Two-electron density-matrix bounds for NPN⁻, (8e, 8o)

The model geometry is linear, with these bond lengths in Å: each P–N 1.52. H is the Coulomb Hamiltonian of 8 electrons in the 8 natural orbitals of a ¹Ag CASSCF/def2-TZVP solution, with 11 inner orbitals (4 ag, 3 b₁u, 2 b₂u, 2 b₃u) kept full. This finite model is defined by its integrals in double precision, and its lower bounds say nothing about the continuum.

Orbitals (D2h labels; main atomic weights; outer means beyond the valence shells):
1 (ag): σ(P–N); N 2p 48%, P 3s 39%
2 (b₁u): σ(P–N); N 2p 80%, P 3p 16%
3 (b₂g), 4 (b₃g): nonbonding π; N 2p 94%
5 (b₂u), 6 (b₃u): π*(P–N); N 2p 52%, P 3p 45%
7 (ag): σ*(P–N); N 2p 49%, P 3s 38%
8 (b₁u): partly outer σ

The determinant Φ with occupations |22220000⟩ lies at −449.5778 hartree. E is H's lowest singlet eigenvalue, in millihartree (mEh) from there, and −E will be called the correlation energy. How closely does each positivity condition bound E, and what does it forbid?

Energy bounds are rounded outwards (lower ones down, upper ones up). The gaps and percentages that follow come from the printed numbers, and are rounded down where marked ≥.

⟨H⟩ is linear in the one- and two-electron density matrices (the moments), so its minimum under conditions that every state obeys is a lower bound, here certified in interval arithmetic. The minimizing moments are called the optimum. With annihilators a, occupations n = a†a and their total N, ⟨B†B⟩ ≥ 0 for any linear combination B of monomials aa (D), a†a† (Q) or a†a (G). For aaa (T1) or a†aa (T2), the three-electron terms cancel in ⟨B†B + BB†⟩ ≥ 0. The moments are spin-invariant, and obey the sum rules ⟨X(N − 8)⟩ = ⟨XS_z⟩ = 0 for X = 1 or a†a. So the 8 electrons form 10 singlet and 18 triplet pairs, as do the 8 holes. The 202 distinct moments fill blocks of these sizes.
operators | Ag | B₁g | B₂g | B₃g | Au | B₁u | B₂u | B₃u
D, Q, spin 0 | 10 | 2 | 4 | 4 | 2 | 6 | 4 | 4
D, Q, spin 1 | 2 | 2 | 4 | 4 | 2 | 6 | 4 | 4
G, spin 0 | 12 | 4 | 8 | 8 | 4 | 12 | 8 | 8
G, spin 1 | 12 | 4 | 8 | 8 | 4 | 12 | 8 | 8
T1, spin 1/2 | 26 | 16 | 21 | 21 | 16 | 26 | 21 | 21
T1, spin 3/2 | 6 | 8 | 7 | 7 | 8 | 6 | 7 | 7
T2, spin 1/2 | 80 | 48 | 64 | 64 | 48 | 80 | 64 | 64
T2, spin 3/2 | 32 | 24 | 28 | 28 | 24 | 32 | 28 | 28

H couples Φ by V = 208 mEh to a function with occupations |22111100⟩ that lies Δ = 949 above it, so those two alone reach about Δ/2 − √(V² + Δ²/4) = −44. Full CI (264 ¹Ag functions) gives a state Ψ with the leading weights |22220000⟩ 0.909, |22111100⟩ 0.016, |21211010⟩ 0.014, |21120110⟩ 0.014, |22202000⟩ 0.011, |22020200⟩ 0.011 and occupations 1.985, 1.943, 1.939, 1.939, 0.062, 0.062, 0.062, 0.009. Ψ proves E ≤ −135.721 and is numerically exact, so a lower bound's gap to that is its own slack. Among cheaper upper bounds, CISD (31 functions) gives −121.7, CISDT (83 functions) gives −123.9 and CISDTQ (181 functions) gives −134.96.

In the ladder, Pauli caps each spin orbital at one electron. An eigenvalue is the least value of a condition's mean square over B with coefficients of norm 1, and the last column has those below −10⁻⁵ of the next two conditions, at each optimum.
conditions | E ≥ | gap | gap over −E | seconds | eigenvalues
D | −5643 | 5507.279 | 4058% | 0.02 | Q −3.0, G −12
D+Pauli | −3399 | 3263.279 | 2404% | 0.03 | Q −1.0, G −6.0
DQ | −1183 | 1047.279 | 772% | 0.05 | G −2.1, T1 −0.45
DG | −152.02 | 16.299 | 12% | 0.07 | Q −0.052, T1 −0.050
DQG | −145.61 | 9.889 | 7.3% | 0.09 | T1 −0.0074, T2 −0.0095
DQG+T1 | −141.21 | 5.489 | 4.0% | 0.2 | T2 −0.0030
DQG+T2 | −136.517 | 0.796 | 0.59% | 0.6 | –
DQG+T1+T2 | −136.517 | 0.796 | 0.59% | 0.7 | –

D alone lets orbital 2 [σ(P–N)] hold 3.73 electrons, and Pauli closes 41% of the D gap.

The D+Pauli optimum violates Q, for example on orbitals 2 [σ(P–N)] and 4 [nonbonding π]. For B = a†₂↑a†₄↓, B†B = (1−n₂↑)(1−n₄↓) = 1 − n₂↑ − n₄↓ + n₂↑n₄↓ has the mean 0.007 in Ψ, but −0.638 in that optimum. In all, Q closes 68% of the D+Pauli gap. Imposing this inequality alone gives E ≥ −3354, or 2.0% of the gain from Q. All of Q on these 2 orbitals gives E ≥ −3314, or 3.8% of that gain.

The DQ optimum violates G, for example on orbitals 3, 4 [nonbonding π] and 5, 6 [π*(P–N)]. Take B₁ = a†₃↑a₄↓ and B₂ = a†₆↑a₅↓.
rounded mean of | Ψ | DQ
B₁†B₁ = (1−n₃↑)n₄↓ = n₄↓ − n₃↑n₄↓ | 0.023 | −0.003
B₂†B₂ = n₅↓(1−n₆↑) = n₅↓ − n₅↓n₆↑ | 0.023 | −0.021
B₁†B₂ = a†₄↓a₃↑a†₆↑a₅↓ = a†₄↓a†₆↑a₅↓a₃↑ | −0.019 | 0.230
The last column's −0.021 for B₂ is already impossible, and the cross term makes it worse. For B = B₁ − B₂, ⟨B†B⟩ = −0.003 − 0.021 − 2×0.230 = −0.484, against 0.084 in Ψ. In all, G closes 99.1% of the DQ gap. Imposing this 2×2 block alone gives E ≥ −1181, or 0.2% of the gain from G. All of G on these 4 orbitals gives E ≥ −984, or 19% of that gain.

The DG optimum violates Q, for example on orbitals 1 [σ(P–N)] and 5, 6 [π*(P–N)]. Take B₁ = a†₆↑a†₆↓, B₂ = a†₅↑a†₅↓ and B₃ = a†₁↑a†₁↓.
rounded mean of | Ψ | DG
B₁†B₁ = (1−n₆↑)(1−n₆↓) = 1 − n₆↑ − n₆↓ + n₆↑n₆↓ | 0.952 | 0.952
B₂†B₂ = (1−n₅↑)(1−n₅↓) = 1 − n₅↑ − n₅↓ + n₅↑n₅↓ | 0.952 | 0.952
B₃†B₃ = (1−n₁↑)(1−n₁↓) = 1 − n₁↑ − n₁↓ + n₁↑n₁↓ | 0.004 | 0.011
B₁†B₂ = a₆↓a₆↑a†₅↑a†₅↓ = a†₅↑a†₅↓a₆↓a₆↑ | 0.003 | 0.014
B₁†B₃ = a₆↓a₆↑a†₁↑a†₁↓ = a†₁↑a†₁↓a₆↓a₆↑ | −0.022 | −0.099
B₂†B₃ = a₅↓a₅↑a†₁↑a†₁↓ = a†₁↑a†₁↓a₅↓a₅↑ | −0.022 | −0.099
For B = B₁ + B₂ + 7B₃, the last column gives ⟨B†B⟩ = 0.952 + 0.952 + 49×0.011 + 2×0.014 − 14×0.099 − 14×0.099 = −0.301, against 1.490 in Ψ. In all, Q closes 39% of the DG gap. Imposing this 3×3 block alone gives E ≥ −151.09, or 15% of the gain from Q. All of Q on these 3 orbitals gives E ≥ −151.09, or 15% of that gain.

The DQG optimum violates T1, for example on orbitals 2 [σ(P–N)], 7 [σ*(P–N)] and 8 [partly outer σ]. For B = a₈↑a₇↑a₂↑ (braces are anticommutators), {B†, B} = n₂↑n₇↑n₈↑ + (1−n₂↑)(1−n₇↑)(1−n₈↑) = 1 − n₂↑ − n₇↑ − n₈↑ + n₂↑n₇↑ + n₂↑n₈↑ + n₇↑n₈↑ has the mean 0.0006 in Ψ, but −0.0018 in that optimum. In all, T1 closes 44% of the DQG gap. Imposing this inequality alone gives E ≥ −145.35, or 5.9% of the gain from T1. All of T1 on these 3 orbitals gives E ≥ −145.35, or 5.9% of that gain.

The DQG optimum violates T2, for example on orbitals 1, 2 [σ(P–N)], 7 [σ*(P–N)] and 8 [partly outer σ]. Take B₁ = a†₁↓a₈↑a₂↑ and B₂ = a†₁↓a₇↑a₁↑.
rounded mean of | Ψ | DQG
{B₁†, B₁} = (1−n₁↓)n₂↑n₈↑ + n₁↓(1−n₂↑)(1−n₈↑) = n₁↓ − n₁↓n₂↑ − n₁↓n₈↑ + n₂↑n₈↑ | 0.0252 | 0.0263
{B₂†, B₂} = n₁↑(1−n₁↓)n₇↑ + (1−n₁↑)n₁↓(1−n₇↑) | 0.0022 | −0.0006
{B₁†, B₂} = [(1−n₁↓) + n₁↓]a†₂↑a†₈↑a₇↑a₁↑ = a†₂↑a†₈↑a₇↑a₁↑ | −0.0060 | −0.0065
The last column's −0.0006 for B₂ is already impossible, and the cross term makes it worse. For B = B₁ + 3B₂, ⟨B†B + BB†⟩ = 0.0263 − 9×0.0006 − 6×0.0065 = −0.0181, against 0.0090 in Ψ. In all, T2 closes 92% of the DQG gap. Imposing this 2×2 block alone gives E ≥ −145.18, or 4.7% of the gain from T2. All of T2 on these 4 orbitals gives E ≥ −143.67, or 21% of that gain.

The DQG+T1 optimum violates T2, for example on orbitals 3 [nonbonding π], 5, 6 [π*(P–N)] and 7 [σ*(P–N)]. Take B₁ = a†₅↓a₅↑a₃↑, B₂ = a†₇↓a₇↑a₃↑ and B₃ = a†₆↓a₆↑a₃↑.
rounded mean of | Ψ | DQG+T1
{B₁†, B₁} = n₃↑n₅↑(1−n₅↓) + (1−n₃↑)(1−n₅↑)n₅↓ = n₅↓ + n₃↑n₅↑ − n₃↑n₅↓ − n₅↑n₅↓ | 0.0192 | 0.0216
{B₂†, B₂} = n₃↑n₇↑(1−n₇↓) + (1−n₃↑)(1−n₇↑)n₇↓ | 0.0195 | 0.0211
{B₃†, B₃} = n₃↑n₆↑(1−n₆↓) + (1−n₃↑)(1−n₆↑)n₆↓ | 0.0013 | 0.0016
{B₁†, B₂} = [n₃↑ + (1−n₃↑)]a†₅↑a†₇↓a₇↑a₅↓ = a†₅↑a†₇↓a₇↑a₅↓ | −0.0021 | −0.0037
{B₁†, B₃} = [n₃↑ + (1−n₃↑)]a†₅↑a†₆↓a₆↑a₅↓ = a†₅↑a†₆↓a₆↑a₅↓ | −0.0029 | −0.0053
{B₂†, B₃} = [n₃↑ + (1−n₃↑)]a†₆↓a†₇↑a₇↓a₆↑ = a†₆↓a†₇↑a₇↓a₆↑ | −0.0021 | −0.0037
For B = B₁ + B₂ + 4B₃, the last column gives ⟨B†B + BB†⟩ = 0.0216 + 0.0211 + 16×0.0016 − 2×0.0037 − 8×0.0053 − 8×0.0037 = −0.0111, against 0.0153 in Ψ. In all, T2 closes 85% of the DQG+T1 gap. Imposing this 3×3 block alone gives E ≥ −141.14, or 1.5% of the gain from T2. All of T2 on these 4 orbitals gives E ≥ −141.14, or 1.5% of that gain.

The optima's moments, here and above, are uncertified. In this selection, n with no arrow counts both spins, and S is an orbital's spin.
rounded mean of | Ψ | DQG+T1+T2 | DQG+T1 | DQG | DQ
n₁ | 1.985 | 1.984 | 1.982 | 1.980 | 1.550
n₂ | 1.943 | 1.943 | 1.940 | 1.939 | 1.094
n₃, n₄ | 1.939 | 1.938 | 1.933 | 1.931 | 1.329
n₅, n₆ | 0.062 | 0.063 | 0.068 | 0.069 | 0.671
n₇ | 0.062 | 0.062 | 0.067 | 0.070 | 1.076
n₈ | 0.009 | 0.009 | 0.009 | 0.012 | 0.280
a†₆↑a†₆↓a₃↓a₃↑ | −0.108 | −0.109 | −0.116 | −0.117 | −0.409
a†₇↑a†₇↓a₂↓a₂↑ | −0.093 | −0.093 | −0.094 | −0.101 | −0.425
a†₇↑a†₇↓a₁↓a₁↑ | −0.052 | −0.053 | −0.059 | −0.049 | 0.208
S₃·S₆ | −0.024 | −0.023 | −0.025 | −0.024 | 0.000
S₂·S₇ | −0.021 | −0.020 | −0.022 | −0.021 | 0.050

So −136.517 ≤ E ≤ −135.721. CISD provably holds at least 121.7/145.61 ≥ 83.5% of the correlation energy by DQG, and 121.7/136.517 ≥ 89.1% by DQG+T1+T2.